Freezing one spin at a time: a lower bound for adenine in the Hubbard model

The molecule is C₅H₅N₅, with the SMILES Nc1ncnc2[nH]cnc12. Its 10 heavy atoms, numbered in that order, have one π orbital each, and the 11 bonds are 1–2–…–10, 2–10 and 6–10. The Hamiltonian is H = −t Σ hᵢⱼ + Σ εᵢnᵢ + U Σ nᵢ↑nᵢ↓, where hᵢⱼ = Σσ (c†ᵢσ cⱼσ + h.c.) hops along a bond. Here t = 1 and U = 6, so energies are in units of t. The site energy εᵢ is −4.5 on nitrogens 1 and 7, −0.5 on nitrogens 3, 5 and 9, and 0 elsewhere.

We bound E₀, the lowest energy of this finite lattice model with 12 π electrons, from below using only 10×10 matrices.

Bounds are rounded outwards (lower ones down, upper ones up), unless marked “about”. Gaps and percentages come from the printed numbers.

The Hückel levels are −4.941, −4.734, −2.178, −1.651, −1.185, −0.717, 0.722, 0.921, 1.221 and 2.043, so 12 free electrons close a shell below a gap of 1.439. Minimizing the one-body part and the interaction separately gives about −18.81. From above, the best determinant found, which breaks spin symmetry with |n↑ − n↓| up to 0.89, gives −10.764 and a Lanczos vector of spin 0 over 44,100 determinants gives E₀ ≤ −11.739, a correlation energy of 0.975.

Every multiplet has a state with six electrons of each spin. Write H = H↑ + H↓, where H↑ has the up spins' one-body terms and half of the interaction. The down electrons don't move in H↑ (a Falicov–Kimball model), so its minimum is found by freezing them on six atoms, raising those by 3, and filling the lowest six levels. H↓ has the same minimum. There are 210 patterns, and all were bounded in interval arithmetic in 0.01 s. These are the lowest eight and the highest two. A bond is cut if just one of its ends holds a frozen electron.

frozen on | equivalent patterns | bonds cut | moving electrons there | energy ≥
{2, 3, 4, 6, 8, 10} | 1 | 7 | 2.21 | −8.0943
{2, 4, 5, 6, 8, 10} | 1 | 7 | 2.21 | −8.0902
{2, 4, 6, 8, 9, 10} | 1 | 7 | 2.23 | −8.0557
{2, 3, 4, 5, 6, 8} | 1 | 6 | 2.24 | −7.8587
{2, 3, 4, 6, 9, 10} | 1 | 5 | 2.20 | −7.8510
{2, 4, 5, 6, 9, 10} | 1 | 5 | 2.20 | −7.8452
{2, 3, 4, 6, 8, 9} | 1 | 8 | 2.27 | −7.8216
{2, 4, 5, 6, 8, 9} | 1 | 8 | 2.27 | −7.8173
{1, 3, 4, 5, 6, 7} | 1 | 4 | 3.09 | −4.6652
{1, 2, 3, 4, 5, 7} | 1 | 4 | 2.72 | −4.6329

With {2, 3, 4, 6, 8, 10} frozen, the filled levels are −4.769, −4.636, −1.061, −0.965, 1.318 and 2.018, and the next is 3.322. Before rounding, the filled levels add up to the table's first energy, so E₀ ≥ 2×(−8.0943) = −16.1886. That closes 37% of the distance from −18.81 to the upper bound and leaves 456% of the correlation energy.

Nothing yet makes the frozen and the moving electrons share one density, as the two spins do at Sᶻ = 0 in any multiplet. Adding Σ wᵢ(nᵢ↑ − nᵢ↓) to H↑ and subtracting it from H↓ leaves H unchanged, and keeps the halves mirror images. A moving electron now pays wᵢ and a frozen one −wᵢ. The table gives densities per spin and atom for the pattern above, each rounded on its own, and tuned values of w, with w₁ = 0.

atom | frozen | moving | trial state | w
1 | 0 | 0.99 | 0.97 | 0
2 | 1 | 0.35 | 0.51 | −0.87
3 | 1 | 0.61 | 0.52 | −0.65
4 | 1 | 0.31 | 0.50 | −0.93
5 | 0 | 0.91 | 0.52 | −0.66
6 | 1 | 0.33 | 0.51 | −0.89
7 | 0 | 0.97 | 0.94 | −0.08
8 | 1 | 0.11 | 0.51 | −0.86
9 | 0 | 0.91 | 0.52 | −0.64
10 | 1 | 0.50 | 0.51 | −0.85

lowest patterns now | bonds cut | filled levels' sum ≥ | Σw over the pattern | energy ≥
{1, 3, 5, 7, 8, 10} | 10 | −9.3627 | −3.1 | −6.2627
{3, 5, 7, 8, 9, 10} | 7 | −9.9999 | −3.74 | −6.2599
{1, 2, 3, 5, 8, 10} | 7 | −10.1495 | −3.89 | −6.2595
{3, 5, 6, 7, 8, 10} | 6 | −10.2491 | −3.99 | −6.2591
{2, 3, 5, 7, 8, 10} | 8 | −10.2243 | −3.97 | −6.2543
{1, 3, 5, 8, 9, 10} | 8 | −9.9139 | −3.66 | −6.2539

So E₀ ≥ 2×(−6.2627) = −12.5254, and the gap shrinks by 82%, to 81% of the correlation energy. For other electron numbers N the same steps give:

U | N | a lowest pattern at w = 0 | bonds cut | E₀ ≥ | with tuned w | E₀ ≤ (determinant)
6 | 10 | {2, 4, 6, 8, 10} | 9 | −24.762 | −16.639 | −14.546
6 | 14 | {2, 3, 4, 5, 6, 9, 10} | 3 | −4.944 | −2.860 | −0.833